Nine neutrons in the 0i13/2 shell with an attraction in J = 4 pairs alone: bounds on the ground state

Nine neutrons occupy one j = 13/2 orbit, a finite basis of 14 states. In MeV,
H = −n₄,
where n_J counts the pairs of angular momentum J = 0, 2, …, 12. The lowest level thus has as many J = 4 pairs as its quantum numbers permit. Bound E, the lowest of the 102 levels with any total spin I.

Bounds are rounded outwards (lower ones down, upper ones up), and the certificate's collected terms down. Gaps and percentages come from the printed numbers.

⟨H⟩ depends only on the mean n_J ≥ 0, so minimizing it under any conditions that every state obeys bounds E from below. There are 9·8/2 = 36 pairs, so E ≥ 36·(−1) = −36. That minimum has n₄ = 36.

The square of the rank-k multipole operator (k = 1, …, 13) can't be negative. Recoupled into pairs, it is G_k = 9 + 2 Σ R_k(J) n_J ≥ 0, with R_k(J) = −14{13/2 13/2 J; 13/2 13/2 k} (a 6j symbol). The five holes form pairs too. In a channel of w = 2J + 1 states, reordering the operators counts h_J = n_J + w(1 − 2·9/14) ≥ 0 of them, so n₀ ≥ 2/7, n₂ ≥ 10/7, n₄ ≥ 18/7, n₆ ≥ 26/7, n₈ ≥ 34/7, n₁₀ ≥ 6 and n₁₂ ≥ 50/7. With v particles unpaired (the seniority), the quasi-spin Casimir gives n₀ = (9 − v)(7 − v)/28. The levels divide into 1 with v = 1, 20 with v = 3 and 81 with v = 5, so n₀ ≤ 12/7.

Of these 21 inequalities the minimum violates twelve. Each step imposes the violated one that raises the bound most. Only the closest runners-up are named, and bounds come from the unrounded minima.
1. G₁ = 9 − (390 n₀ + 366 n₂ + 310 n₄ + 222 n₆ + 102 n₈ − 50 n₁₀ − 234 n₁₂)/195 is −48.2 there. Imposing G₁ ≥ 0 gives E ≥ −18.72, at n₄ ≈ 18.7114 and n₁₂ ≈ 17.2886. In its place, G₁₃ (which was −7.8) would give −19.26, G₉ (which was −19) would give −25.37 and G₁₂ (which was −26) would give −27.27.
2. G₆ = 9 + (41990 n₀ − 969 n₂ − 15865 n₄ + 13521 n₆ − 3489 n₈ − 2425 n₁₀ − 10153 n₁₂)/20995 is −13.5 there. Imposing G₆ ≥ 0 gives E ≥ −13.18, at n₀ ≈ 4.83, n₄ ≈ 13.17 and n₁₂ ≈ 18.00. In its place, G₄ (which was −18) would give −14.34, G₉ (which was −5.9) would give −15.22 and G₁₂ (which was −9.2) would give −15.34.
3. G₃ = 9 − (48620 n₀ + 31603 n₂ + 2105 n₄ − 19994 n₆ − 16654 n₈ + 10725 n₁₀ + 17303 n₁₂)/24310 is −14.6 there. Imposing G₃ ≥ 0 gives E ≥ −11.10, at n₀ ≈ 1.26, n₄ ≈ 11.09, n₆ ≈ 7.37 and n₁₂ ≈ 16.28. In its place, n₈ ≥ 34/7 would give −11.14.
4. Imposing n₂ ≥ 10/7 gives E ≥ −9.80, at n₀ ≈ 0.617, n₂ = 10/7, n₄ ≈ 9.80, n₆ ≈ 7.91 and n₁₂ ≈ 16.25. In its place, G₄ (which was −16) would give −9.91.
5. G₄ = 9 + (7956 n₀ + 3519 n₂ − 2263 n₄ − 3006 n₆ + 1494 n₈ + 2349 n₁₀ − 3861 n₁₂)/3978 is −15.8 there. Imposing G₄ ≥ 0 gives E ≥ −8.53, at n₂ = 10/7, n₄ ≈ 8.52, n₆ ≈ 5.03, n₈ ≈ 0.997, n₁₀ ≈ 11.17 and n₁₂ ≈ 8.85. In its place, n₈ ≥ 34/7 would give −8.71.
6. Imposing n₈ ≥ 34/7 gives E ≥ −8.11, at n₀ ≈ 0.945, n₂ = 10/7, n₄ ≈ 8.10, n₆ ≈ 3.32, n₈ = 34/7, n₁₀ ≈ 6.39 and n₁₂ ≈ 10.95. In its place, G₁₂ (which was −1.7) would give −8.28.
7. G₉ = 9 − (193154 n₀ − 96577 n₂ + 74727 n₄ − 68471 n₆ + 59179 n₈ + 38051 n₁₀ + 2171 n₁₂)/96577 is −1.1 there. Imposing G₉ ≥ 0 gives E ≥ −7.84, at n₀ ≈ 0.5512, n₂ = 10/7, n₄ ≈ 7.835, n₆ ≈ 3.885, n₈ = 34/7, n₁₀ ≈ 7.131 and n₁₂ ≈ 10.312. In its place, n₆ ≥ 26/7 would give −7.92.
Now all 21 hold, and G₃ is no longer tight. For a certificate, subtract the conditions with rounded multipliers, collect terms, and give all 36 pairs the lowest coefficient:
H ≥ H − 0.2747 G₁ − 0.3881 G₆ − 0.1842 h₂ − 0.1319 G₄ − 0.3149 h₈ − 0.2411 G₉
≥ −7.5296 − 0.0084 n₀ − 0.0085 n₂ − 0.0085 n₄ − 0.0085 n₆ − 0.0086 n₈ − 0.0086 n₁₀ − 0.0086 n₁₂
≥ −7.5296 − 36·0.0086 ≥ −7.84.
Leaving out one group at a time, the linear program falls to −10.72 without the odd-rank G_k, to −8.67 without the even-rank G_k and to −8.34 without the hole pairs, and can spare seniority.

Trial states in this sector bound E from above. The one of seniority 1, with n_J ≈ 1.71, 1.90, 3.43, 4.95, 6.48, 8.00, 9.52, gives E ≤ −3.42. The best vector in 102 determinants (20 ms), with n_J ≈ 0.31, 1.84, 5.65, 5.01, 5.28, 9.32, 8.59, gives E ≤ −5.64. The best vector's excess of 2.20 MeV over −7.84 comes from the certificate's terms (multiplier times value in the unrounded state), led by 0.3881·2.38 for G₆ (42%), 0.2411·2.31 for G₉ (25%), 0.1319·3.40 for G₄ (20%), 0.3149·0.425 for h₈ (6%) and 0.1842·0.414 for h₂ (3%). The other 4% is rounding and smaller terms.

For O of the form a†a†a† (T1) or a†a†a (T2), the three-body terms of O†O + OO† ≥ 0 cancel, which leaves 34 matrix conditions on the n_J, of size ≤ 7. Step 7 violates 19, above all T2 at rank 17/2. That one implies 129 n₀ + 114 n₂ − 85 n₄ + 60 n₆ + 2 n₈ + 25 n₁₀ − 24 n₁₂ ≥ 0, where step 7 has −258, and this cut alone gives −6.61. With all 34, a minimum (uncertified) has n_J ≈ 0.43, 1.78, 6.24, 4.73, 4.90, 8.91, 9.00.
conditions | E ≥ | gap | time
sum rules | −36.00 | 1460% | <1 ms
linear program | −7.84 | 106% | 2 ms
+ T1 | −7.71 | 99.5% | 20 ms
+ T2 | −6.25 | 29% | 60 ms
Gaps to the upper bound are shares of the 2.08 MeV of binding below −3.56, the mean energy of all states. So −6.25 ≤ E ≤ −5.64 MeV, with the lower bound from the T2 row, whose own certificate isn't printed.

For neighbouring particle numbers, the two lower bounds and the upper one are:
neutrons | levels | linear program | + T1, T2 | E ≤
7 | 169 | −7.29 | −5.00 | −4.35
8 | 151 | −7.61 | −5.63 | −5.00
9 | 102 | −7.84 | −6.25 | −5.64
10 | 55 | −7.83 | −6.73 | −6.58
11 | 21 | −7.51 | −7.22 | −6.60
The second difference E(8) + E(10) − 2E(9) is therefore between −1.08 and 0.92 MeV. Its sign is left open.